Lower bounds from smaller clusters, for charges (−2, +3, +3, −2, −2) of masses (3, 1.5, 1.5, 1.5, 1)

Five point charges move in continuous three-dimensional space, with H = Σ pᵢ²/2mᵢ + Σᵢ<ⱼ qᵢqⱼ/rᵢⱼ and ħ = 1. Particles 1 to 5 have charges −2, +3, +3, −2, −2 and masses 3, 1.5, 1.5, 1.5, 1. E is the bottom of the spectrum, at zero total momentum, with identical particles symmetric in space. Labels such as 12 name groups of particles. Bound E by splitting H.

Bounds are rounded outwards (lower ones down, upper ones up). Gaps, and percentages of them, come from the printed numbers.

If H is split into pieces, E is at least the sum of their ground energies. An attraction −g/r with kinetic energy νk²/2, where the momentum k is conjugate to the separation, has the ground energy −g²/(2ν). An isolated pair has ν = 1/mᵢ + 1/mⱼ:
attracting pairs | g | ν | energy alone
12, 13 | 6 | 1 | −18
24, 34 | 6 | 4/3 | −13.5
25, 35 | 6 | 5/3 | −10.8

Drop the repulsions (14, 15, 23, 45) and divide each particle's kinetic energy equally among its attractions. Rounded down, the pairs get ν₁₂ = ν₁₃ = 7/18; ν₂₄ = ν₃₄ = 5/9; ν₂₅ = ν₃₅ = 13/18, so E ≥ −½[2 × 36/(7/18) + 2 × 36/(5/9) + 2 × 36/(13/18)] ≥ −207.22. Better, particle 1 gives 0.5 to 12 and 0.5 to 13; 2 gives 0.58 to 12, 0.33 to 24 and 0.09 to 25; 3 gives 0.58 to 13, 0.33 to 34 and 0.09 to 35; 4 gives 0.5 to 24 and 0.5 to 34; 5 gives 0.5 to 25 and 0.5 to 35. Then ν₁₂ = ν₁₃ = ν₂₄ = ν₃₄ = 0.5533; ν₂₅ = ν₃₅ = 0.56, and E ≥ −½[4 × 36/0.5533 + 2 × 36/0.56] ≥ −194.42.

At zero total momentum p₁ can be eliminated, and any combination Σcₙpₙ with cⱼ − cᵢ = 1 (and c₁ = 0) is conjugate to the separation of i and j. A semidefinite program picks
k₁₂ = p₂ + 0.323p₃ + 0.491p₄ + 0.49p₅, ν₁₂ = 0.712
k₁₃ = 0.323p₂ + p₃ + 0.491p₄ + 0.49p₅, ν₁₃ = 0.712
k₂₄ = −0.373p₂ + 0.123p₃ + 0.627p₄ − 0.005p₅, ν₂₄ = 0.832
k₂₅ = −0.282p₂ + 0.093p₃ − 0.004p₄ + 0.718p₅, ν₂₅ = 0.958
k₃₄ = 0.123p₂ − 0.373p₃ + 0.627p₄ − 0.005p₅, ν₃₄ = 0.832
k₃₅ = 0.093p₂ − 0.282p₃ − 0.004p₄ + 0.718p₅, ν₃₅ = 0.958
To three decimals, Σνk² is 0.999p₂² + 0.999p₃² + 0.997p₄² + 1.33p₅² + 0.667p₂·p₃ + 0.666p₂·p₄ + 0.665p₂·p₅ + 0.666p₃·p₄ + 0.665p₃·p₅ + 0.664p₄·p₅, and twice the kinetic energy is p₂² + p₃² + p₄² + 1.333p₅² + 0.667p₂·p₃ + 0.667p₂·p₄ + 0.667p₂·p₅ + 0.667p₃·p₄ + 0.667p₃·p₅ + 0.667p₄·p₅. Unrounded, the latter minus the former is positive semidefinite. So E ≥ −½[2 × 36/0.712 + 2 × 36/0.832 + 2 × 36/0.958] ≥ −131.41.

A triple can also keep part of a repulsion. Each takes a positive part of the kinetic form, which fixes its three ν (rounded here, with their shares of the isolated values; the rest of each is spent in triples that lack that pair). Its energy is at least inf (hφ)/φ for its Hamiltonian h and any φ > 0 (Barta). Here log φ is a polynomial of 255 terms in compactified distances, and Bernstein expansions verify the infimum. With optimized shares:
123: potential −3/r₁₂ − 3/r₁₃ + 3.42/r₂₃, with ν₁₂ = 0.4231 (42%), ν₁₃ = 0.4231 (42%), ν₂₃ = 0.0860 (6.5%). Its pair 12 alone would have −10.64, and the triple is above −10.742.
124 (and likewise 134): potential −1.56/r₁₂ − 1.8/r₂₄ + 2/r₁₄, with ν₁₂ = 0.2512 (25%), ν₂₄ = 0.3330 (25%), ν₁₄ = 0.0180 (1.8%). Its pair 24 alone would have −4.865, and the triple is above −4.902.
125 (and likewise 135): potential −1.44/r₁₂ − 1.92/r₂₅ + 2/r₁₅, with ν₁₂ = 0.2311 (23%), ν₂₅ = 0.4039 (24%), ν₁₅ = 0.0406 (3.0%). Its pair 25 alone would have −4.564, and the triple is above −4.596.
245 (and likewise 345): potential −1.56/r₂₄ − 1.86/r₂₅ + 2/r₄₅, with ν₂₄ = 0.2844 (21%), ν₂₅ = 0.4035 (24%), ν₄₅ = 0.0495 (3.0%). Its pair 25 alone would have −4.287, and the triple is above −4.330.
234: potential −2.64/r₂₄ − 2.64/r₃₄ + 3.15/r₂₃, with ν₂₄ = 0.5336 (40%), ν₃₄ = 0.5336 (40%), ν₂₃ = 0.0137 (1.0%). Its pair 24 alone would have −6.531, and the triple is above −6.590.
235: potential −2.22/r₂₅ − 2.22/r₃₅ + 2.43/r₂₃, with ν₂₅ = 0.5954 (36%), ν₃₅ = 0.5954 (36%), ν₂₃ = 0.0026 (0.20%). Its pair 25 alone would have −4.139, and the triple is above −4.557.
So E ≥ −10.742 − 2 × 4.902 − 2 × 4.596 − 2 × 4.330 − 6.590 − 4.557 ≥ −49.55.

From above, 300 correlated Gaussians give E ≤ −37.53, in ball arithmetic. Relative to that energy:
pieces | E ≥ | gap | seconds
pairs, equal shares | −207.22 | 452% | –
pairs, tuned shares | −194.42 | 418% | –
pairs, mixed momenta | −131.41 | 250% | 0.02
triples | −49.55 | 32% | 110
Thus −49.55 ≤ E ≤ −37.53, from the row for triples. Triples close 87% of the gap that pairs leave.

The rest is uncertified. The triples' own trial energies add up to −49.15, so up to about 3.3% of their gap comes from bounding them, and the rest from the splitting. With the repulsions dropped, the best triples would give about −127. In the Gaussian state the repulsion is 10.2 (14), 8.88 (15), 20.6 (23) and 8.08 (45), or 51% of the pairs' gap of 93.88. Each triple's mean in that state exceeds its bound. The last column is the loss, relative to |E|, of the best splitting without that triple and its copies.
triple | mean | excess, over all copies | loss without it
123 | −9.622 | 1.120 | 20%
124 (×2) | −3.622 | 2.560 | 25%
125 (×2) | −3.284 | 2.624 | 22%
245 (×2) | −2.884 | 2.892 | 18%
234 | −5.247 | 1.343 | 16%
235 | −3.080 | 1.477 | 13%

The relaxations' optimal ⟨1/r⟩, beside the Gaussian state's:
pairs | coupling | pairs' optimum | triples' optimum | Gaussians
12, 13 | −6 | 8.43 | 4.5 | 4.22
14 | +4 | dropped | 1.7 | 2.54
15 | +4 | dropped | 1.4 | 2.22
23 | +9 | dropped | 1.6 | 2.29
24, 34 | −6 | 7.21 | 3.4 | 3.34
25, 35 | −6 | 6.26 | 2.9 | 2.67
45 | +4 | dropped | 1.1 | 2.02